The vertical singlet–triplet gap of beryllium oxide, by partitioning

Beryllium oxide, BeO, has a bond of 1.33 Å, with z pointing from Be to O. Ĥ is the Coulomb Hamiltonian of 8 electrons (4 more are frozen) in 8 orbitals: 3σ² 4σ² 1π⁴ of Hartree–Fock (RHF) in cc-pVTZ, and the 4 virtual combinations closest to the ANO-RCC-MB space. Its rounded integrals define a finite-basis problem, not the continuum one. Energies are in mEh, with totals counted from E(RHF) = −89.443 Eh. The Fock levels are 3σ −1150 (80% on O), 4σ −459 (95% on O), 1π −386 (80% on O), 5σ −38 (98% on Be), 2π 210 (80% on Be) and 6σ 514 (77% on Be). Percentages are uncertified weights of orbitals on atoms and, below, of vectors in excitations i → a of the RHF determinant (only the largest are listed). The active orbitals are then relaxed to minimize the mean energy of the two states below (CASSCF), and keep their names.

Bound G = E(triplet) − E(singlet) between the lowest states of each spin in these orbitals (labels in C₂v), from growing sets of perturbatively selected configurations. Bounds are rounded outwards. Widths are taken from the printed bounds; other table entries, intermediate steps and diagnostics use unrounded values.

As an exception, the bounds on G come from the printed bounds on the two energies. The Ritz bound U is rounded up.

Each set starts from the heaviest configuration in its spin's lowest state, as found by an untimed diagonalization. The kept configurations give a Ritz bound U, with residual r. Replacing Ĥ's block among the others by anything smaller gives a lower bound, as a small Schur complement. Two choices are a flat floor q, and a scaled diagonal U + κ(D − U), with D each configuration's mean energy. The best q and κ are found from that whole block, and proved by Cholesky factorizations. For small r, the scaled bound is usually about U − e₂/κ, where e₂ = Σr²/(D − U) is the second-order correction.

The singlet (492 ¹A₁ states) starts from RHF's occupations. Left outside is a state that is 87% 4σ → 5σ, too low for a useful κ. With a residual norm of 532.59 and q = −39, the flat bound is −18.33 − √(20.67² + 532.59²) ≈ −551.4.
kept | ms | U | ‖r‖ | q | flat bound | e₂ | κ | scaled bound | state that limits κ
1 | 21 | 2.4 | 533 | −39 | −551.4 | – | – | – | 87% 4σ → 5σ
5 | 38 | −62.4 | 365 | −39 | −432.6 | 62.3 | 0.06 | −381.0 | 86% 4σ → 5σ
15 | 44 | −92.7 | 264 | 34 | −526.0 | 27.3 | 0.26 | −341.7 | 73% 4σ → 5σ
45 | 42 | −114.4 | 139 | 288 | −289.1 | 6.71 | 0.38 | −149.4 | 48% 4σ² → 5σ²
108 | 60 | −120.7 | 73.7 | 755 | −195.3 | 1.79 | 0.55 | −129.4 | 46% 4σ² 1π → 5σ² 2π
222 | 74 | −122.42 | 30.3 | 1682 | −123.05 | 0.239 | 0.69 | −122.82 | 27% 3σ² 1π² → 5σ² 2π²
With 108 kept, the scaled bound is 6.7 under the uncertified −122.669, and the flat one 73. Plain U − e₂ is no bound: with 15 kept it gives −120.0, above that −122.669.

The triplet (592 ³B₁ states) starts from 1π → 5σ. Its largest second-order terms are 160 (1π² → 5σ 2π), 42.7 (1π³ → 5σ 2π²) and 32.0 (4σ 1π² → 5σ 2π 6σ). With a residual norm of 603.19 and q = 251, the flat bound is 164.80 − √(86.20² + 603.19²) ≈ −444.6.
kept | ms | U | ‖r‖ | q | flat bound | e₂ | κ | scaled bound | state that limits κ
1 | 59 | 78.6 | 603 | 251 | −444.6 | 321 | 0.20 | −403.9 | 68% 4σ 1π → 5σ²
5 | 62 | −21.0 | 380 | 254 | −363.9 | 73.3 | 0.28 | −272.2 | 66% 4σ 1π → 5σ²
17 | 60 | −36.4 | 335 | 277 | −277.9 | 53.2 | 0.32 | −192.8 | 66% 4σ 1π → 5σ²
52 | 69 | −74.2 | 203 | 386 | −376.3 | 14.8 | 0.54 | −123.5 | 49% 3σ 1π → 5σ²
124 | 81 | −86.5 | 88.9 | 951 | −95.5 | 2.34 | 0.62 | −90.7 | 44% 4σ 1π² → 5σ² 2π
268 | 120 | −88.70 | 31.0 | 1062 | −89.74 | 0.255 | 0.64 | −89.15 | 48% 4σ 1π² → 5σ² 2π
With 124 kept, the scaled bound is 1.7 under the uncertified −88.962, and the flat one 6.5. Ignoring the signs outside the kept 124, as Gershgorin's discs do, would cut κ from 0.62 to −0.06.

Factorizations show that no other symmetry of either spin in this space falls below its bound. Row by row, with the better lower bound, G lies in [−406.3, 630.0], [−209.8, 360.0], [−100.1, 305.3], [−9.1, 75.2], [30.0, 42.9] and [33.27, 34.12]. The last is [0.905, 0.929] eV, with a width of 2.5% of the uncertified |G| = 33.71 mEh. In this space the singlet is lower, as row 5 is the first to show.

Varying Be–O, with new orbitals and about 45% kept:
Be–O | singlet | energy | triplet | energy | G
1.20 Å | ¹A₁, 93% RHF's occupations | [−98.27, −98.11] | ³B₁, 92% 1π → 5σ | [−37.28, −37.00] | [60.83, 61.27]
1.33 Å | ¹A₁, 89% RHF's occupations | [−122.82, −122.42] | ³B₁, 91% 1π → 5σ | [−89.15, −88.70] | [33.27, 34.12]
1.60 Å | ¹B₁, 85% 1π → 5σ | [−102.15, −101.90] | ³B₁, 86% 1π → 5σ | [−106.03, −105.76] | [−4.13, −3.61]

So G falls at each step from 1.20 Å to 1.60 Å, and it has opposite signs at 1.33 Å and 1.60 Å.